Two-sided Dirac bounds for a muon bound to a hollow Ba nucleus

In the continuum in three dimensions (ħ = c = 1, unit mass), the radial Dirac equations are G′ + κG/r = (1 + E − V)F and F′ − κF/r = (1 − E + V)G, with V = −0.409/2.6 for r < 2.6 and −0.409/r beyond. This models a fixed nucleus with Z = 56, with rounded parameters and no other forces, and mc² is taken as 105.7 MeV. Bound the lowest level above −1 for κ = −3 (3d5/2) and κ = 2 (3d3/2). Errors are relative to the binding energy 1 − E.

Bounds are rounded outwards (lower ones down, upper ones up). Errors come from the printed numbers.

Eliminating F shows that Q = ∫[(G′ + κG/r)²/(1 + E − V) + (1 − E + V)G²] dr vanishes on an eigenfunction. Its denominator is positive for E > −1, as V ≤ 0. Completing the square with any guess y(r) for −F/G gives Q ≥ ∫(1 + y²)(L − E)G² dr, where L = V + (1 − y² + y′ − 2κy/r)/(1 + y²). So E ≥ inf L. Since Q falls as E rises, any G with Q < 0 at a trial energy under 1 puts a level below it (Talman's minimax). Averages are taken in G². From a simple start, and with coefficients from convex optimization, each step adds the term that does best and can be rounded and proved in interval arithmetic, with near ties going to the shorter formula. A few of the others, picked by rank, are compared with it, using unrounded and uncertified optima. The tables give L at a few radii, the lower bound's error, and the time to round and prove it. Errors are measured from the middle of a validated node count's interval.

Take κ = −3 (3d5/2). As V ≥ −0.409/r, E ≥ √(1 − (0.409/3)²) ≥ 0.99066302 (0.0033%).
1. With y = 0.0684864, y′ + 6y/r = 0.4109184/r and L ≥ 0.99066302, tightest at r = ∞.
A node count gives 0.9906633243 < E < 0.9906633244.
step | L(8) | L(16) | L(24) | L(35) | L(50) | error | time
1 | 0.99066302 | 0.99066302 | 0.99066302 | 0.99066302 | 0.99066302 | 0.0033% | 9 ms
G = r³ e^(−0.14r) has ⟨V⟩ ≈ −0.019086338 and ⟨0.14²/(1.9906663 − V)⟩ ≈ 0.009752618, whose sum is below −0.0093337, so E ≤ 0.9906663 (0.032%). G = r^2.98 e^(−0.137r) has ⟨V⟩ ≈ −0.01880270411 and ⟨(0.02/r + 0.137)²/(1.9906634 − V)⟩ ≈ 0.00946609933, whose sum is below −0.0093366, so E ≤ 0.9906634 (0.00081%). The Schrödinger equation gives about 0.9907069, rest mass included, which these bounds exclude even without the node count.

Take κ = 2 (3d3/2).
1. With y = −2.31/r + 0.063, y′ − 4y/r = 11.55/r² − 0.252/r and L ≥ 0.99027, tightest at r ≈ 22.
2. Adding r/(1 + r) removes 96% of the error. That gain would be 98% as large with r/(4 + r²). With y = −1.725/r − 0.715 + 0.78385r/(1 + r), y′ − 4y/r = 8.625/r² + 2.86/r − 0.78385(3 + 4r)/(1 + r)² and L ≥ 0.990562, tightest at r ≈ 19.
3. Adding r/(4 + r²) removes 91% of the error. That gain would be 98% as large with 1/(2 + r). With y = −1.753/r − 0.575 + 0.64381r/(1 + r) − 0.1078r/(4 + r²), y′ − 4y/r = 8.765/r² + 2.3/r − 0.64381(3 + 4r)/(1 + r)² + 0.1078(12 + 5r²)/(4 + r²)² and L ≥ 0.9905739, tightest at r ≈ 9.8 and 27.
A node count gives 0.990575077 < E < 0.990575078.
step | L(8) | L(15) | L(24) | L(35) | L(50) | error | time
1 | 0.99364 | 0.99056 | 0.99029 | 0.99052 | 0.99084 | 3.2% | 90 ms
2 | 0.990759 | 0.990568 | 0.990564 | 0.990570 | 0.990573 | 0.14% | 0.2 s
3 | 0.9905746 | 0.9905741 | 0.9905740 | 0.9905740 | 0.9905742 | 0.012% | 0.4 s
G = r³ e^(−0.14r) has ⟨V⟩ ≈ −0.019086338 and ⟨(5/r − 0.14)²/(1.9905763 − V)⟩ ≈ 0.009662624, whose sum is below −0.0094237, so E ≤ 0.9905763 (0.013%). G = r^2.94 e^(−0.137r) has ⟨V⟩ ≈ −0.0190584564 and ⟨(4.94/r − 0.137)²/(1.99057518 − V)⟩ ≈ 0.0096336334, whose sum is below −0.00942482, so E ≤ 0.99057518 (0.0011%).

Without the node counts, the best bounds above put E(2) − E(−3) between −0.00947 and −0.00928 MeV, which fixes the sign of this spin–orbit splitting.